Moment bounds for ions of spin 1/2 and 3/2 joined by a ligand at 80°

The cluster has six orbitals and eight electrons, with model parameters in eV:
- ion A: orbital d₁ at ε = 0; U = 4
- ligand L: orbitals x and y at ε = −6; U = 3, J = 0.6
- ion B: orbitals d₁, d₂ and d₃ at ε = −4.8; U = 4, J = 0.8
Each atom has Σ εᵢnᵢ + U Σ nᵢ↑nᵢ↓, plus Kanamori's (U − 5J/2)nᵢnⱼ − 2J Sᵢ·Sⱼ + J(c†ᵢ↑c†ᵢ↓cⱼ↓cⱼ↑ + h.c.) for each pair of its orbitals. The hopping −t Σσ (c†ᵢσ cⱼσ + h.c.) has t = 0.64 for A(d₁)–L(x); t = −0.64 for B(d₁)–L(x); t = 0.77 for A(d₁)–L(y) and B(d₁)–L(y).

E(S) is this finite model's lowest energy with total spin S, measured from −21.6 eV, the rounded minimum without hopping. Do high-degree operators on single atoms or bilinears between atoms give the better lower bound?

Bounds are rounded outwards (lower ones down, upper ones up). Gaps and percentages come from the printed numbers, and those marked ≤ are rounded up.

Writing n(s) for n electrons with spin s, the interacting atoms have these lowest energies at and near their fillings:
- A: 0(0) at 0; 1(1/2) at 0; 2(0) at 4
- L: 2(0) at −9.6; 2(1) at −10.8; 3(1/2) at −12; 4(0) at −12
- B: 2(0) at −6.4; 2(1) at −8; 3(1/2) at −7.2; 3(3/2) at −9.6; 4(0) at −4; 4(1) at −5.6

Without hopping, a lowest state has 1(1/2) on A, 4(0) on L and 3(3/2) on B, at −12 − 9.6. With it, numerical eigenvectors give E(0) ≤ 1.6128, E(1) ≤ −0.46997 and E(2) ≤ −0.46967. For certified lower bounds we minimize ⟨H⟩ over symmetric moments that make ⟨X†Y⟩ positive semidefinite for X and Y in one list for the whole cluster, in a state annihilated by Σnᵢ − 8, by the total Sᶻ − S and S⁺, and by operators that lead to an impossible sector. The list always has 1, c, c† and the bilinears within each atom.

One route adds the bilinears between atoms, which gives the D, Q and G conditions. The other makes each interacting atom's density matrix positive, and adds the spin-½ parts of its cubic operators c†cc and quintic ones c†c†ccc, with adjoints, in which just one orbital, a hopping one, appears an odd number of times. For example, with L's orbitals numbered in order, the commutator of c₁↑ with that atom's energy is −6c₁↑ + 3n₁↓c₁↑ + 1.2n₂↑c₁↑ + 1.8n₂↓c₁↑ − 0.6S⁻₂c₁↓ + 0.6c†₁↓c₂↓c₂↑. Spin dressing adds Sᶻc↑ + S⁻c↓, with an ion's spin and another atom's hopping electron.

constraints | moments for each S | seconds | E(1) ≥ | E(2) ≥ | gap/|E(1)|
atomic density matrices | 165, 165 | 0.6 | −0.5479 | −0.4726 | 17%
those + cubic | 315, 315 | 1.5 | −0.4841 | −0.46968 | 3.0%
those + cubic + quintic | 827, 827 | 9.5 | −0.4834 | −0.46968 | 2.9%
DQG | 278, 278 | 0.6 | −0.46998 | −0.46968 | ≤0.01%
DQG + atomic density matrices | 323, 323 | 1.3 | −0.46998 | −0.46968 | ≤0.01%
both routes | 923, 923 | 11 | −0.46998 | −0.46968 | ≤0.01%
both + spin dressing | 1227, 1227 | 24 | −0.46998 | −0.46968 | ≤0.01%

For the triplet, which hopping takes down to −0.470 eV, DQG ends within 0.01 meV, while the atomic route leaves 13.43 meV. The trial states put the quintet 0.3 meV above the triplet, and the table proves at least 0.29 meV. These are some uncertified optimal moments for S = 1, each rounded on its own, where a hop is Σσ (c†c + h.c.).

mean of | first row | with cubic | DQG | last row | trial state, symmetrized
electrons in A(d₁) | 1.000 | 1.026 | 1.051 | 1.051 | 1.051
electrons in L(x) | 1.976 | 1.955 | 1.960 | 1.960 | 1.960
electrons in L(y) | 1.888 | 1.932 | 1.938 | 1.938 | 1.938
electrons in B(d₁) | 1.000 | 1.045 | 1.052 | 1.052 | 1.052
electrons in B(d₂) | 1.068 | 1.021 | 1.000 | 1.000 | 1.000
spin squared on A | 0.750 | 0.730 | 0.711 | 0.711 | 0.711
spin squared on B | 3.510 | 3.597 | 3.660 | 3.660 | 3.660
hop A(d₁)–L(x) | 0.154 | 0.295 | 0.273 | 0.273 | 0.273
hop A(d₁)–L(y) | 0.587 | 0.376 | 0.348 | 0.348 | 0.348
hop L(x)–B(d₁) | −0.149 | −0.283 | −0.273 | −0.273 | −0.273
hop L(y)–B(d₁) | 0.582 | 0.361 | 0.348 | 0.348 | 0.348
spin product of A and B | −1.107 | −1.146 | −1.165 | −1.165 | −1.165

Scaling every hopping changes the comparison as follows, leaving out S = 2 (within 1 meV throughout).

S | factor | E(S) ≤ | with cubic | gap | DQG | gap
1 | 0.25 | −0.031188 | −0.031251 | 0.20% | −0.031189 | ≤0.01%
1 | 0.5 | −0.12313 | −0.12412 | 0.80% | −0.12314 | ≤0.01%
1 | 2 | −1.63844 | −1.797 | 9.7% | −1.63847 | ≤0.01%
1 | 4 | −5.3826 | −5.836 | 8.4% | −5.3869 | 0.080%